An off-centre donor in a parabolic well and a perpendicular magnetic field

The confinement has ω_z = 0.1, and B = 0.2 lies along z. In effective atomic units and without spin, H = ½(p + A)² + 0.005(z − 2)² − 1/r, with A = (−0.1y, 0.1x, 0). Enclose E, the lowest level with L_z = m = −3, in the 3D continuum.

Bounds, including intermediate ones, are rounded outwards (lower ones down, upper ones up). Gaps and percentages come from the printed numbers.

In this sector H = H₀ − 1/r with H₀ = ½p² + 0.005ρ² + 0.005z² − 0.02z − 0.28, where ρ² = x² + y². Its transverse frequency is 0.1. Its spectrum in the sector starts at E₀ = 4·0.1 + 0.5·0.1 − 0.3 = 0.15.

Dropping the harmonic terms leaves the Coulomb level n = 4, so E ≥ −1/32 − 0.3. By the diamagnetic inequality, 0.498(p + A)² − 1/r ≥ −0.5/0.996. The rest of H is at least 0.0035, so E ≥ −0.4986. The tangent 0.005ρ² ≥ 0.2568 − 3.29875/ρ² turns |m| = 3 into 1.55 and n into 2.55, so dropping the well in z, E ≥ −0.1201. Giving 0.165p² to the attraction puts its level n = 4 at −0.03125/0.33. Then H₀ − 0.165p² starts at 0.45·√0.67 − 0.3 ≥ 0.0683. Together, E ≥ −0.0264. From above, the trial function r³ e^(−λr) with nℓ = 4f has ⟨H⟩ = 0.5λ² − 0.25λ − 0.28 + 0.1125/λ², and λ = 0.76 gives E ≤ 0.0136.

To prove E ≥ ε, show that H − ε has no negative eigenvalue. For a share t of the kinetic energy, write H − ε = [t(p² + λ²)/2 − 1/r] + W. The bracket is diagonal in the Sturmians, which are Coulomb functions with the common exponent λ and ⟨1/r⟩ = 1. Its entries are tλn − 1, with n = radial nodes + ℓ + 1, so only the first few are negative. If W ≥ 0, then W ≥ WP(PWP)⁻¹PW for any projector P (Aronszajn), and with P on a few Sturmians that leaves a finite matrix. For one function φ, with w = ⟨s, Wφ⟩ on each Sturmian s, the determinant changes sign, so that one negative eigenvalue is lifted, if ⟨φ, Wφ⟩ + Σw²/(tλn − 1) < 0. Sturmians left out of a table have w = 0.

Take t = 0.298, λ = 0.8 and ε = −0.0184. Then H₀ − 0.149p² starts at 0.45·√0.702 − 0.3 ≥ 0.077034. That is at least ε + tλ²/2 = 0.07696, so W ≥ 0. For the single Sturmian φ with nℓ = 4f,
  Wφ = [2.2464/r − 0.5816 + 0.005ρ² + 0.005z² − 0.02z]φ.
The table has each operator's element between s and φ at λ = 1. By scaling, w is their sum with the weights −0.5816/0.8 = −0.727, 0.005/0.8³ ≈ 0.0097656, 0.005/0.8³ ≈ 0.0097656 and −0.02/0.8² = −0.03125, plus 2.2464 for s = φ.
s (nℓ) | overlap | ρ² | z² | z | w | tλn − 1 | w²/(tλn − 1)
4f | 4 | 80 | 10 | 0 | 0.2173 | −0.0464 | −1.018
5f | −√2 | −60√2 | −15√2/2 | 0 | 0.09591 | 0.192 | 0.04791
5g | 0 | 0 | 0 | 5√2 | −0.2210 | 0.192 | 0.2544
6f | 0 | 40 | 5 | 0 | 0.4395 | 0.4304 | 0.4488
6g | 0 | 0 | 0 | −√5 | 0.06988 | 0.4304 | 0.01135
6h | 0 | −8√5 | 8√5 | 0 | 0 | 0.4304 | 0
7f | 0 | −4√30/3 | −√30/6 | 0 | −0.08023 | 0.6688 | 0.009624
7h | 0 | 4√15/3 | −4√15/3 | 0 | 0 | 0.6688 | 0
The last column and ⟨φ, Wφ⟩ = 0.2173 add up to −0.029 < 0. That lifts the bracket's only negative entry, so E ≥ −0.0184.

Now P takes all Sturmians with n ≤ N. The upper bound is Rayleigh–Ritz's in the same shells, with its own λ, and both are checked in interval arithmetic.
N | functions | λ | t | lower | upper | gap/binding | seconds, given λ
4 | 1 | 0.85 | 0.278 | −0.0181 | 0.014 | 0.19 | 0.02
5 | 3 | 1 | 0.226 | −0.0173 | −0.0070 | 0.062 | 0.02
6 | 6 | 1.2 | 0.1742 | −0.01662 | −0.0130 | 0.022 | 0.02
8 | 15 | 1.2 | 0.1737 | −0.016077 | −0.01574 | 0.0020 | 0.04
10 | 28 | 1.2 | 0.1737 | −0.0160351 | −0.016011 | 1.5e-4 | 0.05
13 | 55 | 1.5 | 0.1223 | −0.0160285 | −0.01602720 | 7.8e-6 | 0.07
17 | 105 | 1.5 | 0.12 | −0.0160273793 | −0.0160273755 | 2.3e-8 | 0.05
The binding energy obeys 0.1660273755 ≤ E₀ − E ≤ 0.1660273793, and relative gaps use its lower end. The earlier lower bounds fall short of the best upper one by 190% (free atom), 291% (diamagnetic inequality), 63% (tangent), 6.2% (shared kinetic energy) and 1.4% (one-function projection). For a host like ZnSe (mass 0.16, permittivity 9) the energy unit is 53.8 meV, so this level lies about 8.93 meV below E₀ at 14.9 T.

Keeping only the lowest angular momenta, at N = 10 and the same λ, with t searched afresh:
max ℓ | its weight in ψ at N = 17 (uncertified) | lower | upper
3 | 0.8926 | −0.0189 | −0.002
4 | 0.1014 | −0.01611 | −0.0147
5 | 0.0057 | −0.0160366 | −0.015943
6 | 2.1e-4 | −0.0160360 | −0.016008
7 | 5.6e-6 | −0.0160352 | −0.016011

The best Ritz function's moments (uncertified), with the first trial's in brackets, are ⟨1/r⟩ ≈ 0.177 (0.190), ⟨ρ²⟩ ≈ 33.2 (34.6), ⟨z²⟩ ≈ 6.16 (4.33) and ⟨z⟩ ≈ 1.38 (0).

Varying a factor on the confining frequencies:
factor | E₀ | binding at least | at most
0.3 | 0.115 | 0.15995 | 0.15996
0.7 | 0.135 | 0.16456 | 0.16457
1 | 0.15 | 0.16602 | 0.16603
1.4 | 0.17 | 0.16711 | 0.16712

The sector's lowest level of H + gz is concave in g, and its slope is the mean ⟨z⟩. So the chords between lower bounds at ±g and E ≤ −0.0160273755 enclose that mean.
g | lower at g | lower at −g | mean ≥ | ≤
0.006 | −0.0090270289 | −0.0256445132 | 1.16 | 1.61
0.0006 | −0.0152114482 | −0.0168694515 | 1.359 | 1.404
0.00006 | −0.0159446117 | −0.0161104083 | 1.3793 | 1.3839